Relaxation rate of a facilitated spin chain

In equilibrium the sites of an infinite chain independently hold 0 or 1, with probabilities 2/3 and 1/3. Site i is redrawn at rate 1 if at least one of the sets {i + 1, i + 2} and {i − 1, i + 2, i + 3} holds only 1's, and is frozen otherwise. Bound the generator's gap Δ.

All bounds are rounded outwards (lower ones down, upper ones up). The percentage after “at least” comes from the printed bounds, and is rounded down.

Minus the generator is H = Σhᵢ, where hᵢ = g(1 − average over site i), and the rate g depends on the context, which is written with a dot for that site. A site with 111 on its right is always mobile, so that string can spread to free any site, and only constants are invariant.

On 2 free sites (in parentheses) between fixed ones, the nonzero blocks of H are
0(00,01,10,11)110 (and 1 more with this spectrum): [[1,−1,0,0], [−2,3,0,−1], [0,0,1,−1], [0,−2,−2,4]]/3, characteristic polynomial x(x − 1)(3x² − 6x + 1), eigenvalues 0, (3 − √6)/3, 1, (3 + √6)/3
0(01,11)100 (and 5 more with this spectrum): [[1,−1], [−2,2]]/3, eigenvalues 0, 1
1(00,01,10,11)110 (and 1 more with this spectrum): [[2,−1,−1,0], [−2,3,0,−1], [−2,0,3,−1], [0,−2,−2,4]]/3, eigenvalues 0, 1 (×2), 2

On 3 free sites, the slowest blocks of H are
0(000,001,010,011,100,101,110,111)110 (and 1 more with this spectrum): [[1,−1,0,0,0,0,0,0], [−2,3,0,−1,0,0,0,0], [0,0,1,−1,0,0,0,0], [0,−2,−2,5,0,0,0,−1], [0,0,0,0,2,−1,−1,0], [0,0,0,0,−2,3,0,−1], [0,0,0,0,−2,0,3,−1], [0,0,0,−2,0,−2,−2,6]]/3, characteristic polynomial x(x − 1)²(81x⁵ − 486x⁴ + 972x³ − 720x² + 139x − 6), eigenvalues 0, 0.0608, 0.201, 1 (×2), 1.23, …
0(001,011,101,111)100 (and 3 more with this spectrum): [[1,−1,0,0], [−2,3,0,−1], [0,0,1,−1], [0,−2,−2,4]]/3, characteristic polynomial x(x − 1)(3x² − 6x + 1), eigenvalues 0, (3 − √6)/3, 1, (3 + √6)/3

Upper bounds. A test function Σₓe^(ikx)uₓ gives Δ ≤ f/S, its Dirichlet form over its variance, per site. Below, [w] is 1 where the string w occurs and 0 elsewhere. For u = [000000] at k = 0, f sums probability × rate × |change|² over one direction of each move that contributes: 00000(1→0)11 32/6561 × 2/3 × 1. S is the Fourier sum of the covariances at all distances, and both come from unrounded values. The best few distinct bounds from each length of string, with k the best multiple of π/2 or π/3 for each u:
u | mean | covariance at distance 0, 1, … | k | S | f | Δ ≤
[0] | 2/3 | 2/9 | 0 | 2/9 | 22/729 | 11/81
[00] | 4/9 | 20/81, 8/81 | 0 | 4/9 | 16/729 | 4/81
[01] | 2/9 | 14/81, −4/81 | 0 | 2/27 | 2/243 | 1/9
[000] | 8/27 | 152/729, 80/729, 32/729 | 0 | 376/729 | 8/729 | 1/47
[010] | 4/27 | 92/729, −16/729, 8/729 | π | 140/729 | 20/2187 | 1/21
[0000] | 16/81 | 1040/6561, 608/6561, 320/6561, 128/6561 | 0 | 3152/6561 | 16/2187 | 3/197
[00000] | 32/243 | 0.114, 0.0704, 0.0412, 0.0217, … | 0 | 7840/19683 | 32/6561 | 3/245
[000000] | 64/729 | 0.0801, 0.0508, 0.0313, 0.0183, … | 0 | 163648/531441 | 64/19683 | 27/2557
Optimizing u on 2, 3, 7, 9 sites (2, 4, 64, 256 parameters, 0.3 s) gives Δ ≤ 0.0371, 0.0183, 0.00494, 0.00332 at k = 0.

Lower bounds. Let εₘ be the least nonzero level of m consecutive terms with the worst fixed boundary. Terms more than 3 apart commute, so their products are ≥ 0, and ‖h‖ ≤ 1. Squaring the block and adding its translates, as Knabe did, then gives Δ ≥ (mεₘ − 3²)/(m − 3), which no length below makes positive. More flexibly, a semidefinite program makes Σᵢⱼhᵢhⱼ/(m − |i − j|) − γΣhᵢ/m + Y⊗1 − 1⊗Y ≥ 0 on the block, where Y acts on the excited states of m − 1 terms, within each class of strings that they connect. Over all translates Y cancels and only distant products are missing, so H² ≥ γH and Δ ≥ γ.
m | largest matrix | εₘ ≥ | that boundary | unknowns in Y | γ | seconds
4 | 16 | 0.0286 | 0…110 | 154 | fails (≈ −0.64) | 0.06
5 | 32 | 0.0166 | 0…110 | 694 | fails (≈ −0.47) | 0.3
6 | 64 | 0.0110 | 0…110 | 2952 | fails (≈ −0.24) | 6
7 | 128 | 0.00801 | 0…110 | – | not run | 0.06
8 | 256 | 0.00610 | 0…110 | – | not run | 0.2

So Δ ≤ 0.00332, and none of these lower bounds is positive. The level ε₈ exceeds Δ by at least 83%.